The scattering length of the potential e^(−2r) (1 − e^(−r))³ in the s wave, bounded by its Born series

In the continuum in three dimensions, H = −∇² + g v(r) (ħ = 1, mass ½), with v(r) = e^(−2r) (1 − e^(−r))³. At zero energy and ℓ = 0 the radial function R approaches 1 − a/r. How tightly do N Born terms confine a at g = 60 and g = −15.9, and what changes with v multiplied by e^(−r)?

Bounds are rounded outwards (lower ones down, upper ones up), as is the limit on the eigenvalues x, but coefficients in formulas go to the nearest. Percentages, except shares of μ, come from the printed numbers.

Expand r R = Σ(−g)ⁿfₙ from the free solution f₀ = r. Later orders are bounded and solve −fₙ₊₁″ = v fₙ with fₙ₊₁(0) = 0. Then a = m₀g − m₁g² + m₂g³ − …, with mₙ = fₙ₊₁(∞).

v f₀ = r e^(−2r) − 3r e^(−3r) + 3r e^(−4r) − r e^(−5r)
f₁ = 3799/36000 − (1/4 + r/4)e^(−2r) + (2/9 + r/3)e^(−3r) − (3/32 + 3r/16)e^(−4r) + (2/125 + r/25)e^(−5r)
m₀ = 3799/36000 ≈ 0.1055278
m₁ ≈ 0.005004582, m₂ ≈ 0.0002490721, m₃ ≈ 0.00001245598, m₄ ≈ 6.232787×10⁻⁷, m₅ ≈ 3.119023×10⁻⁸

These are moments of a positive measure μ on the eigenvalues x of the Birman–Schwinger kernel K = √v (−∇²)⁻¹ √v, and a = ∫ g dμ/(1 + gx). Here Tr K = 77/1200 ≈ 0.064167 and Tr K² = 1081763/423360000 ≈ 0.0025552, which exceeds each x², so 0 < x < 1/19.7. For g > −19.7, Jensen's inequality for dμ shows that (3799g/36000)/(1 + 0.0474243g) is below a for repulsion and above it for attraction. For x dμ it gives a ≤ 3799g/36000 − 0.00500458g²/(1 + 0.0497688g). For (1 − 19.7x)dμ, whose mean is (m₁ − 19.7m₂)/(m₀ − 19.7m₁) ≈ 0.0141063, it gives a ≥ 0.00960731g/(1 + 0.0141063g) + 0.0959205g/(1 + 10g/197). With m₀m₂ − m₁² ≈ 1.2382×10⁻⁶, m₀m₃ − m₁m₂ ≈ 6.7950×10⁻⁸ and m₁m₃ − m₂² ≈ 3.0007×10⁻¹⁰, the two-point Gauss rule sharpens the first formula to (3799g/36000 + 0.000786670g²)/(1 + 0.0548789g + 0.000242344g²). Decimals are shown rounded, while these formulas, the Born sums and the bounds use unrounded ones. The tables use such rules for N moments, fixing nodes at the ends of the range as needed (Radau, Lobatto), and gaps are relative to a as found by direct integration.

At g = 60 the series diverges, its radius being below m₀/m₁ ≈ 21.09:
N | Born sum | lower | upper | gap
1 | 6.332 | 1.56 | 6.34 | 269%
2 | −11.68 | 1.64 | 1.88 | 14%
3 | 42.11 | 1.734 | 1.812 | 4.4%
4 | −119.3 | 1.7741 | 1.798 | 1.3%
5 | 365.3 | 1.7746 | 1.77604 | 0.081%
6 | −1090 | 1.7758641 | 1.77600 | 0.0077%
Direct integration (uncertified) gives 1.7758699, so the upper bound has 93% of the slack at N = 4.

At g = −15.9 the sector has no bound state, since 15.9 < 19.7:
N | Born sum | lower | upper | gap
1 | −1.678 | −8.70 | −1.67 | 90%
2 | −2.943 | −8.24 | −6.82 | 18%
3 | −3.944 | −8.11 | −7.740 | 4.7%
4 | −4.740 | −7.98 | −7.8382 | 1.8%
5 | −5.374 | −7.8481 | −7.840254 | 0.10%
6 | −5.878 | −7.84056 | −7.84031367 | 0.0031%
Direct integration (uncertified) gives −7.84031433, so the four-term sum misses by 40% and the Gauss rule by 0.027%.

With v multiplied by e^(−r):
v f₀ = r e^(−3r) − 3r e^(−4r) + 3r e^(−5r) − r e^(−6r)
f₁ = 2059/108000 − (2/27 + r/9)e^(−3r) + (3/32 + 3r/16)e^(−4r) − (6/125 + 3r/25)e^(−5r) + (1/108 + r/36)e^(−6r)
m₀ = 2059/108000 ≈ 0.01906481
m₁ ≈ 0.0002250416, m₂ ≈ 2.779650×10⁻⁶, m₃ ≈ 3.448682×10⁻⁸
Now Tr K = 19/1200 ≈ 0.015833, so 0 < x < 1/63. For g > −63, 0.0137110g/(1 + 0.0102152g) + 0.00535377g/(1 + g/63) ≤ a ≤ 2059g/108000 − 0.000225042g²/(1 + 0.0123517g). At g = 60 that is 0.6745 ≤ a ≤ 0.67859, around the integrated 0.6779785, a gap of 0.60% instead of 4.4%. The Gauss rule (2059g/108000 + 0.0000341651g²)/(1 + 0.0135961g + 0.0000146885g²) gives a ≥ 0.6779694. Numerically, the largest x is 1/80.55 instead of 1/19.98, and its share of μ 95% instead of 94%.